Sum-rule bounds on the frontier π polarizability of 1-methylimidazole

1-Methylimidazole, C₄H₆N₂, has the SMILES Cn1ccnc1, whose order numbers its heavy atoms. Its heavy atoms are held planar, with these (x, y, z) in Å and their images under x → −x: C1 (0, 0.21, 1.68), N2 (0, 0.10, 0.23), C3 (0, −1.06, −0.52), C4 (0, −0.66, −1.83), N5 (0, 0.72, −1.92), C6 (0, 1.14, −0.67), H on C1 (−0.89, 0.74, 2.03), H on C1 (0, −0.79, 2.11). The other hydrogens lie on the outer bisectors, with C–H = 1.09 Å. π means odd in x. Ĥ is the Coulomb Hamiltonian of 8 π electrons (36 more are frozen) in 7 orbitals: π₁² π₂² π₃² π₄² of Hartree–Fock (RHF) in cc-pVDZ, and the 3 virtual π combinations closest to the STO-3G space. Its rounded integrals define a finite-basis problem, not the continuum one. Energies are in Eh, with totals counted from E(RHF) = −263.864 Eh. The Fock levels are π₁ −0.644 (33% on C1), π₂ −0.545 (20% on H), π₃ −0.376 (40% on N5), π₄ −0.311 (36% on C3), π₅ 0.276 (39% on C6), π₆ 0.348 (42% on C4) and π₇ 0.622 (50% on H). Percentages are uncertified weights of orbitals on atoms (all H together) and, below, of vectors in excitations i → a of the RHF determinant (only the largest are listed).

ψ is the lowest of 490 ¹A′ states (in Cs). An excited state n, at ω above it, has strength s = |⟨n|Z|ψ⟩|², where Z sums the electrons' coordinates. Bound α_zz = 2Σs/ω, and likewise α_yy, in atomic units, from the sums m_k = Σsωᵏ, which are expectation values in ψ, and a sharp floor under ω. Bounds are rounded outwards. Widths are taken from the printed bounds; other table entries, intermediate steps and diagnostics use unrounded values.

Z takes ψ into 489 excited ¹A′ states, as 46% π₃ → π₅ and 33% π₄ → π₆. The lowest (28% π₃ → π₅) has ω ≥ Δ = 0.322. Both ψ and Δ come from an untimed diagonalization, and are then verified. The sums are m₀ = 4.29035, m₁ = 2.10759, m₂ = 1.09480 and m₃ = 0.613751. Putting every ω at Δ gives Unsöld's α_zz ≤ 2m₀/Δ = 8.5807/0.322 ≈ 26.7. The mean is a₁ = m₁/m₀ = 0.49124, so by convexity α_zz ≥ 8.5807/0.49124 ≈ 17.4. With the variance b₁² = m₂/m₀ − a₁² ≈ 0.01386, the worst case is a 2×2 matrix with elements a₁, b₁ and a* that has one level at Δ. That needs a* = 0.322 + 0.01386/(0.49124 − 0.322) ≈ 0.4039, so α_zz ≤ 8.5807/(0.49124 − 0.01386/0.4039) ≈ 18.8. From m₃ the true element is a₂ ≈ 0.7858, and 8.5807/(0.49124 − 0.01386/0.7858) ≈ 18.11 is a lower bound again. In general the sums through m_2k fix k Lanczos steps, and α_zz = 2m₀/(a₁ − b₁²/(a₂ − b₂²/…)). As the derivatives of 1/ω alternate in sign, this is too low when cut off after a_k (Gauss), and too high when closed by the a* that puts a pole at Δ (Radau):
k | a_k | b_k | a* | α_zz ≥ | ≤ | width/middle
1 | 0.4912 | 0.1177 | 0.4039 | 17.4 | 18.8 | 7.7%
2 | 0.7858 | 0.2452 | 0.4794 | 18.11 | 18.25 | 0.77%
3 | 1.223 | 0.5508 | 0.7302 | 18.163 | 18.189 | 0.14%
4 | 1.380 | 0.6005 | 0.8769 | 18.1739 | 18.1803 | 0.035%
5 | 1.496 | 0.6237 | 0.9506 | 18.1768 | 18.1785 | 0.0094%

The 5 steps take 1 ms. At k = 2, Gauss puts the rounded strengths 3.821 at 0.450 and 0.470 at 0.827, and Radau 0.531 at 0.322, 3.545 at 0.489 and 0.215 at 0.945. The uncertified spectrum's main lines are 0.0917 at 0.322 (28% π₃ → π₅), 3.07 at 0.439 (36% π₃ → π₅) and 0.490 at 0.542 (46% π₂ → π₅). Radau's pole at Δ gives 18% of its bound, but the real level only 3.1% of α_zz. The upper side has 53% of the unrounded slack. The oscillator strengths sum to 2m₁ = 4.22, against 8 active electrons.

Y takes ψ into 489 excited ¹A′ states, as 42% π₄ → π₅, 26% π₃ → π₆ and 7.7% π₂ → π₇. The lowest (28% π₃ → π₅) has ω ≥ Δ = 0.322. Here m₀ = 3.313, so α_yy ≤ 6.626/0.322 ≈ 20.6, and then:
k | a_k | b_k | a* | α_yy ≥ | ≤ | width/middle
1 | 0.5510 | 0.1998 | 0.4963 | 12.0 | 14.1 | 16%
2 | 0.8258 | 0.1901 | 0.4317 | 13.18 | 13.33 | 1.1%
3 | 1.079 | 0.5350 | 0.7639 | 13.237 | 13.268 | 0.23%

By each table's last row, the difference α_zz − α_yy lies in [4.9088, 4.9415], and its sign is settled at k = 1. At a frequency ν < 0.322, 2/ω becomes 1/(ω − ν) + 1/(ω + ν). At k = 5, the ν² coefficient of α_zz lies in [88.11, 88.34], and α_zz(ν) in:
ν | k = 1 | k = 2 | k = 5
0.097 | [18.1, 20.0] | [18.96, 19.18] | [19.0483, 19.0529]
0.19 | [20.5, 24.7] | [21.86, 22.61] | [22.094, 22.129]
0.29 | [26.8, 59.6] | [30.3, 40.4] | [31.5, 32.9]

Changing C1–N2 from 1.45 Å (moving its two sides rigidly), with new orbitals:
C1–N2 | Δ | m₀ | a₁ | b₁ | α_zz at k = 1 | at k = 5
1.30 Å | 0.318 | 4.531 | 0.4801 | 0.116 | [18.8, 20.3] | [19.6765, 19.6791]
1.60 Å | 0.324 | 4.137 | 0.4978 | 0.121 | [16.6, 18.0] | [17.3034, 17.3046]
1.70 Å | 0.326 | 4.063 | 0.5007 | 0.123 | [16.2, 17.6] | [16.9072, 16.9082]

So α_zz falls at each step from 1.30 Å to 1.70 Å.